Ising model on the hcp lattice, with J₁, J₁′, J₂, J₄ and h

The infinite hcp lattice consists of the integer points (x, y, z) with x − y ≡ 0 mod 3 for even z and x − y ≡ 1 mod 3 for odd z, with metric R² = x² + xy + y² + 2z². Each site has a spin σ = ±1, and H = Σ J σᵢσⱼ − Σ h σᵢ, counting each pair once, with couplings labelled by symmetry class.

class | R² | example | pairs per site
1 | 3 | (0,0,0) to (1,1,0), Δz = 0 | 3
1′ | 3 | (0,0,0) to (1,0,1), Δz = ±1 | 3
2 | 6 | (0,0,0) to (0,2,1) | 3
4 | 9 | (0,0,0) to (2,1,1), Δz = ±1 | 6

Bound the ground-state energy per site, E₀, for (J₁, J₁′, J₂, J₄, h) = (3, 2, 2, −1, 14), (5, 2, 1, 1, 30), (3, 2, 1, 1, 37), (10, −6, 8, 2, 73) and (5, −4, 4, 3, 37).

With spatial averages M = ⟨σ⟩ and C = ⟨σᵢσⱼ⟩, the energy per site is E = 3J₁C₁ + 3J₁′C₁′ + 3J₂C₂ + 6J₄C₄ − hM. An inequality that holds in every state of a small cluster can be averaged over all the cluster's symmetry images. That makes it a linear constraint on these moments in any configuration, periodic or not. Below, a, b, c, … are the values on a cluster's sites, in order, and brackets give the classes of their pairs. Each step adds a constraint that the last optimum violates, and minimizes E again. The steps were picked from a wider search, with the final certificate known.

For (3, 2, 2, −1, 14), E = −14M + 9C₁ + 6C₁′ + 6C₂ − 6C₄. Term by term, E ≥ −41 at the moments (M, C₁, C₁′, C₂, C₄) = (1, −1, −1, −1, 1).
On the pair a (0,0,0), b (1,1,0) [in class 1], L₁ = ⟨(1−a)(1−b)⟩ = 1 − 2M + C₁ ≥ 0. It was −2 at the last optimum; now linear programming gives E ≥ −27 at (0, −1, −1, −1, 1).
On the triangle a (0,0,0), b (−1,2,0), c (2,1,1) [ab in class 1; ac, bc in 4], ⟨(a+b−c)²⟩ = 3 + 2C₁ − 4C₄ ≥ 1, as the sum is odd, so L₂ = 1 + C₁ − 2C₄ ≥ 0. It was −2; now E ≥ −23 at (1, 1, −1, −1, 1).
On (0,0,0), (0,2,1) [in class 2], L₃ = ⟨(1−a)(1−b)⟩ = 1 − 2M + C₂ ≥ 0. It was −2; now E ≥ −21 at (0, −1, −1, −1, 0).
On (0,0,0), (1,1,0), (0,2,1) [ab in 1; bc in 1′; ac in 2], (a+b+c)² ≥ 1 gives L₄ = 1 + C₁ + C₁′ + C₂ ≥ 0. It was −2; now E ≥ −16 at (1/2, 0, −1, 0, 1/2).
On (0,0,0), (1,0,1) [in class 1′], L₅ = ⟨(1−a)(1−b)⟩ = 1 − 2M + C₁′ ≥ 0. It was −1; now E ≥ −41/3 at (1/3, −1/3, −1/3, −1/3, 1/3).
On the square a (0,0,0), b (1,1,0), c (−1,1,1), d (0,2,1) [ab, cd in 1; ac, bd in 1′; ad, bc in 2], ⟨(a+b+c+d−1)²⟩ = 5 − 8M + 4C₁ + 4C₁′ + 4C₂ ≥ 1, so L₆ = 1 − 2M + C₁ + C₁′ + C₂ ≥ 0. It was −2/3; now E ≥ −10 at (1/2, 0, 0, 0, 1/2).
On a (0,0,0), b (1,1,0), c (−1,2,0), d (1,0,1), e (0,2,1) [ab, ac, bc, de in 1; ad, bd, be, ce in 1′; ae, cd in 2], ⟨(a+b+c+d+e−2)²⟩ = 9 − 20M + 8C₁ + 8C₁′ + 4C₂ ≥ 1, so L₇ = 2 − 5M + 2C₁ + 2C₁′ + C₂ ≥ 0. It was −1/2; now E ≥ −29/3 at (1/3, −1/3, 1/3, −1/3, 1/3).
The certificate is E + 29/3 = 3L₂ + (2/3)L₃ + (14/3)L₆ + (2/3)L₇, in which no term is negative. From above, a search of periodic cells suggests σ = −1 only where 4x − y ≡ 0, 1, 7, 12 mod 18 (12-site cell). Per cell 20 of 36, 16 of 36, 24 of 36 and 20 of 72 pairs are antiparallel, and the moments are (1/3, −1/9, 1/9, −1/3, 4/9), so E₀ = −29/3.
Relative to the ordering energy (a uniformly random configuration’s energy minus this one’s), 29/3, the gap went 324%, 179%, 138%, 117%, 66%, 41%, 3.4%, 0, and dropping one constraint reopens it to 55% (L₂), 14% (L₃), 14% (L₆) or 3.4% (L₇). The simpler choice of σ = −1 only where x + y + z ≡ 0 mod 2 (4-site cell) has moments (0, −1/3, 1/3, −1, 1/3), so the certificate's nonzero term is L₇ = 1, and it lies (2/3)·1 = 2/3 above the lower bound.

For (5, 2, 1, 1, 30), E = −30M + 15C₁ + 6C₁′ + 3C₂ + 6C₄. With L₁ to L₇, E ≥ −21 at (0, −1, −1/2, 1, −1).
On the tetrahedron a (0,0,0), b (1,0,1), c (2,1,1), d (0,2,1) [bc, bd, cd in 1; ab in 1′; ad in 2; ac in 4], ⟨(a+b+c+d−1)²⟩ = 5 − 8M + 6C₁ + 2C₁′ + 2C₂ + 2C₄ ≥ 1, so L₈ = 2 − 4M + 3C₁ + C₁′ + C₂ + C₄ ≥ 0. It was −3/2; now E ≥ −18 at (2/3, 1/3, 1/3, 1/3, −1).
On (0,0,0), (2,1,1) [in class 4], L₉ = ⟨(1−a)(1−b)⟩ = 1 − 2M + C₄ ≥ 0. It was −4/3; now E ≥ −16 at (1/3, −1/3, −1/3, 1, −1/3).
On the tetrahedron a (0,0,0), b (1,1,0), c (−1,2,0), d (0,−1,1) [ab, ac, bc in 1; ad in 1′; bd, cd in 4], ⟨(a+b+c+d−1)²⟩ = 5 − 8M + 6C₁ + 2C₁′ + 4C₄ ≥ 1, so L₁₀ = 2 − 4M + 3C₁ + C₁′ + 2C₄ ≥ 0. It was −4/3; now E ≥ −156/11 at (5/11, −1/11, 3/11, −1/11, −1/11).
On a (0,0,0), b (1,1,0), c (−1,2,0), d (0,−1,1), e (1,0,1) [ab, ac, bc, de in 1; ad, ae, be in 1′; ce in 2; bd, cd in 4], ⟨(a+b+c+d+e−2)²⟩ = 9 − 20M + 8C₁ + 6C₁′ + 2C₂ + 4C₄ ≥ 1, so L₁₁ = 4 − 10M + 4C₁ + 3C₁′ + C₂ + 2C₄ ≥ 0. It was −4/11; now E ≥ −96/7 at (3/7, −1/7, 3/7, −1/7, −1/7).
On the regular tetrahedron a (2,−1,0), b (0,0,0), c (1,1,0), d (1,0,1) [ab, ac, bc in 1; ad, bd, cd in 1′], ⟨(a+b+c−d−1)²⟩ = 5 − 4M + 6C₁ − 6C₁′ ≥ 1, so L₁₂ = 2 − 2M + 3C₁ − 3C₁′ ≥ 0. It was −4/7; now E ≥ −40/3 at (1/3, −1/3, 1/9, 1/9, 1/9).
The certificate is E + 40/3 = (1/3)L₇ + (1/3)L₈ + (1/2)L₁₀ + (7/3)L₁₁ + (5/6)L₁₂. Take σ = −1 only where x + y ≡ 0 mod 3 (6-site cell). Per cell 12 of 18, 8 of 18, 8 of 18 and 16 of 36 pairs are antiparallel, which matches the optimum, so E₀ = −40/3.
Relative to the ordering energy, 40/3, the gap went 58%, 35%, 20%, 6.4%, 2.9%, 0, and dropping one constraint reopens it to 0.59% (L₈), 3.5% (L₁₀), 6.4% (L₁₁) or 2.9% (L₁₂). Dropping just L₇ costs nothing. For general couplings the multipliers are (15J₁ + 13J₁′ − 23J₂ − 46J₄ − h)/6 on L₇, (31J₂ + 26J₄ − 3J₁ − 5J₁′ − h)/6 on L₈, (9J₁ + 7J₁′ − 17J₂ − 10J₄ − h)/4 on L₁₀, (5J₂ + 10J₄ + h − 6J₁ − 4J₁′)/3 on L₁₁ and (3J₁ − 7J₁′ − 7J₂ − 14J₄ + h)/12 on L₁₂. Varying h alone, the proof holds for 23 ≤ h ≤ 32.

For (3, 2, 1, 1, 37), E = −37M + 9C₁ + 6C₁′ + 3C₂ + 6C₄. With L₁ to L₁₂, E ≥ −87/5 at (3/5, 1/5, 1/5, 1/5, 1/5).
On the regular octahedron a (0,0,0), b (1,1,0), c (−1,2,0), d (1,0,1), e (−1,1,1), f (0,2,1) [ab, ac, bc, de, df, ef in 1; ad, ae, bd, bf, ce, cf in 1′; af, be, cd in 2], ⟨(a+b+c+d+e+f−3)²⟩ = 15 − 36M + 12C₁ + 12C₁′ + 6C₂ ≥ 1, so L₁₃ = 7 − 18M + 6C₁ + 6C₁′ + 3C₂ ≥ 0. It was −4/5; now E ≥ −50/3 at (2/3, 1/3, 1/3, 1/3, 1/3).
The certificate is E + 50/3 = (7/2)L₁ + (1/4)L₃ + (1/2)L₅ + 6L₉ + (11/12)L₁₃. Take σ = −1 only where 2x + 3z ≡ 1 mod 6 (6-site cell). Per cell 6 of 18, 6 of 18, 6 of 18 and 12 of 36 pairs are antiparallel, which matches the optimum, so E₀ = −50/3.
Relative to the ordering energy, 50/3, the gap went 4.4%, 0, and dropping one constraint reopens it to 4.2% (L₁), 2.0% (L₃), 2.0% (L₅), 50% (L₉) or 4.4% (L₁₃). For general couplings the multipliers are (h − 6J₁′ − 6J₂ − 12J₄)/2 on L₁, (6J₂ + h − 6J₁ − 6J₁′ − 12J₄)/4 on L₃, (h − 6J₁ − 6J₂ − 12J₄)/2 on L₅, 6J₄ on L₉ and (6J₁ + 6J₁′ + 6J₂ + 12J₄ − h)/12 on L₁₃. Varying h alone, the proof holds for 36 ≤ h ≤ 48. Above 48 the structure is beaten by σ = +1 everywhere, with moments (1, 1, 1, 1, 1).

For (10, −6, 8, 2, 73), E = −73M + 30C₁ − 18C₁′ + 24C₂ + 12C₄. With L₁ to L₁₃, E ≥ −50 at (0, −1/6, 1/2, −1, −1).
On the rectangle a (2,−1,0), b (0,0,0), c (2,1,1), d (0,2,1) [ab, cd in 1; ac, bd in 2; ad, bc in 4], ⟨(a+b+c+d−1)²⟩ = 5 − 8M + 4C₁ + 4C₂ + 4C₄ ≥ 1, so L₁₄ = 1 − 2M + C₁ + C₂ + C₄ ≥ 0. It was −7/6; now E ≥ −85/2 at (1/2, 0, 1/3, 0, 0).
On a (0,0,0), b (−1,2,0), c (0,3,0), d (1,0,1), e (−1,1,1), f (2,1,1), add these lines, whose means follow the arrows:
  −(a + e) − 2(b + c + d + f) → −10M
  ab + bc + de + df → 4C₁
  −ae → −C₁′
  bd + cf → 2C₂
  af + bf + cd + ce → 4C₄
Over 2⁶ states the least sum is −5, so L₁₅ = 5 − 10M + 4C₁ − C₁′ + 2C₂ + 4C₄ ≥ 0. It was −1/3; now E ≥ −837/20 at (9/20, −1/15, 3/10, −1/10, 1/15).
On the octahedron a (2,−1,0), b (0,0,0), c (1,1,0), d (1,0,1), e (2,1,1), f (0,2,1), add:
  −(c + d) − 2(a + b + e + f) → −10M
  ab + ac + bc + de + df + ef → 6C₁
  −cd → −C₁′
  ae + bf → 2C₂
  af + be → 2C₄
Over 2⁶ states the least sum is −5, so L₁₆ = 5 − 10M + 6C₁ − C₁′ + 2C₂ + 2C₄ ≥ 0. It was −4/15; now E ≥ −667/16 at (7/16, 0, 3/8, −1/8, 0).
The certificate is E + 667/16 = (501/32)L₃ + (83/16)L₁₂ + (111/32)L₁₄ + (117/64)L₁₅ + (39/64)L₁₆. Take σ = −1 only at (2,−1,0), (0,0,0), (6,0,0), (2,2,0), (1,4,0), (1,7,0), (1,0,1), (−2,3,1), (1,3,1), with periods (0,0,2), (4,4,0), (−4,8,0) (32-site cell). Per cell 48 of 96, 30 of 96, 54 of 96 and 96 of 192 pairs are antiparallel, which matches the optimum, so E₀ = −667/16.
Relative to the ordering energy, 667/16, the gap went 20%, 1.9%, 0.39%, 0, and dropping one constraint reopens it to 62% (L₃), 22% (L₁₂), 5.5% (L₁₄), 1.0% (L₁₅) or 0.39% (L₁₆). The simpler choice of σ = −1 only where x + y + 4z ≡ 0, 3 mod 8 (16-site cell) has moments (1/2, 0, 1/3, 0, 1/6), so the certificate's nonzero terms are L₁₄ = 1/6 and L₁₅ = 1/3, and it lies (111/32)·(1/6) + (117/64)·(1/3) = 19/16 above the lower bound.

For (5, −4, 4, 3, 37), E = −37M + 15C₁ − 12C₁′ + 12C₂ + 18C₄. With L₁ to L₁₆, E ≥ −29 at (0, 1/3, 1, −1/3, −1).
On the sites of L₁₆, add:
  c + d − 2(a + b + e + f) → −6M
  ab + ef → 2C₁
  −(ad + bd + cd + ce + cf) → −5C₁′
  ae + bf → 2C₂
  af + be → 2C₄
Over 2⁶ states the least sum is −5, so L₁₇ = 5 − 6M + 2C₁ − 5C₁′ + 2C₂ + 2C₄ ≥ 0. It was −2; now E ≥ −127/5 at (0, −1/15, 3/5, 1/15, −1).
On a (2,−1,0), b (0,0,0), c (1,1,0), d (−1,2,0), e (0,3,0), f (1,0,1), g (−1,1,1), k (2,1,1), l (0,2,1), add:
  −(f + g + l) − 2(a + b + d + e) − 3k → −14M
  2bd + ab + ac + ce + de + fk + kl − (bc + cd) → 6C₁
  −(af + bg + cf + ck + cl + dg + el) → −7C₁′
  ak + bl + cg + df + ek → 5C₂
  2(bk + dk) + ag + al + ef + eg → 8C₄
Over 2⁹ states the least sum is −10, so L₁₈ = 10 − 14M + 6C₁ − 7C₁′ + 5C₂ + 8C₄ ≥ 0. It was −34/15; now E ≥ −162/7 at (3/7, 1/7, 3/7, −1/7, −1/7).
The certificate is E + 162/7 = (11/14)L₉ + (13/4)L₁₄ + (53/56)L₁₅ + (37/56)L₁₇ + (31/28)L₁₈. Take σ = −1 only where 2x − 4y + 7z ≡ 0, 1, 9, 11 mod 14 (14-site cell). Per cell 18 of 42, 12 of 42, 24 of 42 and 48 of 84 pairs are antiparallel, which matches the optimum, so E₀ = −162/7.
Relative to the ordering energy, 162/7, the gap went 25%, 9.8%, 0, and dropping one constraint reopens it to 3.2% (L₁₄), 0.86% (L₁₅), 0.034% (L₁₇) or 9.8% (L₁₈). Dropping just L₉ costs nothing. As C₄ = −1/7 + (2/7)L₉ − (1/2)L₁₄ − (5/28)L₁₅ − (13/28)L₁₇ + (5/14)L₁₈, any configuration within ε of E₀ has −1/7 − (26/37)ε ≤ C₄ ≤ −1/7 + (4/11)ε.

The searches whose results were kept took 2 s.